The 5gγ level of PO²²⁺ at R = 0.4 bohr

An electron in ℝ³ has H = −½Δ − 15/r_A − 8/r_B in atomic units, with A and B fixed 0.4 apart. In ξ = (r_A+r_B)/0.4 and η = (r_B−r_A)/0.4, 5gγ has axial angular momentum m = 4, no node in ξ and no node in η. We enclose the 5gγ eigenvalue E.

Bounds are rounded outwards (lower ones down, upper ones up). Gaps and percentages come from the printed numbers, unless stated otherwise.

At R = 0 the level is the 5g state of charge 23, at −529/50. At large R, 5gγ becomes A's n = 5 parabolic state with n₁ = 0, n₂ = 0, at −9/2. The united-atom series −529/50 + (8464/4125)R² estimates −10.252, without proof.

With E = −(25/2)p², 2r_Ar_B(H−E) splits into
X = −∂(ξ²−1)∂ + 16/(ξ²−1) + p²(ξ²−1) − 9.2ξ on ξ > 1 and Y = −∂(1−η²)∂ + 16/(1−η²) + p²(1−η²) − 2.8η on |η| < 1.
Let α be X's lowest eigenvalue, and β Y's lowest. Both grow with p, and they cancel at the p of 5gγ. So any p and λ with α ≥ λ ≥ −β prove E ≥ −(25/2)p², and the reverse inequalities prove the reverse.

For a lower bound take p = 0.91 and λ = −20.6, and put ν = 9.2/2p = 460/91 and x = 1.82(ξ−1). Expand in Laguerre functions, f = x² e^(−x/2) Σ cₖLₖ⁽⁴⁾(x), whose squared norms go as the binomials C(k+4,4). X is the diagonal 3.64(k+5/2) − ν(ν−1) − 9.2, plus D†D with D = x d/dx + x/2 − 369/91, minus 14.56/(x+3.64). D†D is a sum of squares that link neighbouring k. The last term is −4 plus more squares, since f²x/(x+3.64) is the minimum of (f−d)² + xd²/3.64 over a second series d with coefficients dₖ. Dropping the squares that reach k ≥ 3 can only lower X + 20.6. It leaves a diagonal tail ≥ 6.92 and this form, exact in the proof and rounded here:
−3.998c₀² − 1.788c₁² + 49.24c₂² + (2.055c₀ + 5c₁)² + 5(1.055c₁ + 6c₂)² + 4(c₀ − d₀)² + 20(c₁ − d₁)² + 60(c₂ − d₂)² + 5.495(d₀ − d₁)² + 32.97(d₁ − d₂)².
Gaussian elimination, here and below on the exact form, gives the pivots 9.49 (d₀), 2.54 (c₀), 53.2 (d₁), 5.09 (c₁), 64.0 (d₂), 86.7 (c₂). Each negative one counts an eigenvalue under λ, and with no negative pivot, α ≥ −20.6.

On series Σ (2l+1)uₗPₗ⁽⁴⁾(η) of associated Legendre functions, Y − 20.6 has the form Σ C(l+4,8)[(2l+1)(l²+l−23.4)uₗ² + 2.8(l+5)(uₗ−uₗ₊₁)² + 0.8281(l+5)(l+6)(uₗ−uₗ₊₂)²/(2l+3)]. Dropping the squares that reach l ≥ 8 leaves a tail ≥ 48.6 and this symmetric 4×4 band matrix:
l | diagonal | to l+1 | to l+2 | pivot
4 | 1.375 | −25.2 | −6.775 | 1.38
5 | 993.7 | −252 | −63.06 | 532
6 | 12526 | −1386 | – | 12226
7 | 82134 | – | – | 81959
With no negative pivot, β ≥ 20.6 and E ≥ −(25/2)(0.91)² ≥ −10.36.

For an upper bound keep every square, but set the coefficients with k ≥ 3 or l ≥ 8 to zero, which can only raise α and β. At p = 0.905, λ = −20.7 and ν = 920/181, X + 20.7 gives
−4.203c₀² − 2.914c₁² + 45.56c₂² + (2.083c₀ + 5c₁)² + 5(1.083c₁ + 6c₂)² + 15(0.08287c₂)² + 4(c₀ − d₀)² + 20(c₁ − d₁)² + 60(c₂ − d₂)² + 5.525(d₀ − d₁)² + 33.15(d₁ − d₂)² + 116.0d₂²,
which is about −17 at (d₀, c₀, d₁, c₁, d₂, c₂) = (8, 22, −1, −6, 0, 1), so α < −20.7. Y − 20.7 gives Σ C(l+4,8)[(2l+1)(l²+l−23.5)uₗ² + 2.8(l+5)(uₗ−uₗ₊₁)² + 0.819025(l+5)(l+6)(uₗ−uₗ₊₂)²/(2l+3)], which is about −26 at (u₄, u₅, u₆, u₇) = (25, 1, 0, 0). So β < 20.7 and E < −10.23.

Keeping N Laguerre and L Legendre terms, and tuning p, gives these bounds on E. The spreads are the distances between the two bounds on α, and on β, at the true p.
N | L | α spread | β spread | lower | upper | gap/(−E) | time
0 | 0 | – | – | −14.0 | none | – | 5 ms
2 | 2 | 0.5 | 0.8 | −10.74 | −10.21 | 5.2% | 7 ms
3 | 4 | 7×10⁻⁵ | 4×10⁻⁵ | −10.285529 | −10.285480 | 0.00048% | 7 ms
4 | 6 | 1×10⁻⁶ | 7×10⁻¹⁰ | −10.28549376 | −10.28549326 | 4.9×10⁻⁶% | 7 ms
The first row, with no squares, solves 10p + 4.6/p − 21.16/p² = −4. With long cuts but one whole group of squares omitted, the bound is −11.6 without 2.8(1−η) (13% too low), −11.5 without the differences of the dₖ (12% too low), −11.05 without D†D (7.4% too low) and −10.62 without p²(1−η²) (3.3% too low). The estimate −10.252 was 0.33% too high.

Uncertified, the eigenfunctions of X and Y for 5gγ have ⟨ξ⟩ = 5.268, ⟨ξ²⟩ = 30.41, ⟨η⟩ = 0.052 and ⟨η²⟩ = 0.094. So ⟨1/r_A⟩ = 5(5.268 + 0.052)/(30.41 − 0.094) = 0.877, ⟨1/r_B⟩ = 5(5.268 − 0.052)/(30.41 − 0.094) = 0.860. Their unrounded values give ⟨−½Δ⟩ = 9.75 and, by the virial theorem, dE/dR = 1.3.

Changing the number of ξ nodes from 0, cuts that reach a gap of 0.01% before rounding give:
level | ξ, η nodes | p | N | L | E
5gγ | 0, 0 | 0.91 | 3 | 4 | [−10.286, −10.285]
6gγ | 1, 0 | 0.76 | 6 | 4 | [−7.1778, −7.1777]
7gγ | 2, 0 | 0.65 | 12 | 3 | [−5.2920, −5.2915]
8gγ | 3, 0 | 0.57 | 20 | 3 | [−4.0619, −4.0616]
9gγ | 4, 0 | 0.51 | 31 | 3 | [−3.2157, −3.2154]
Written as −529/(2(n−δ)²), their midpoints have the quantum defects δ ≈ −0.071, −0.070, −0.070, −0.070 and −0.070.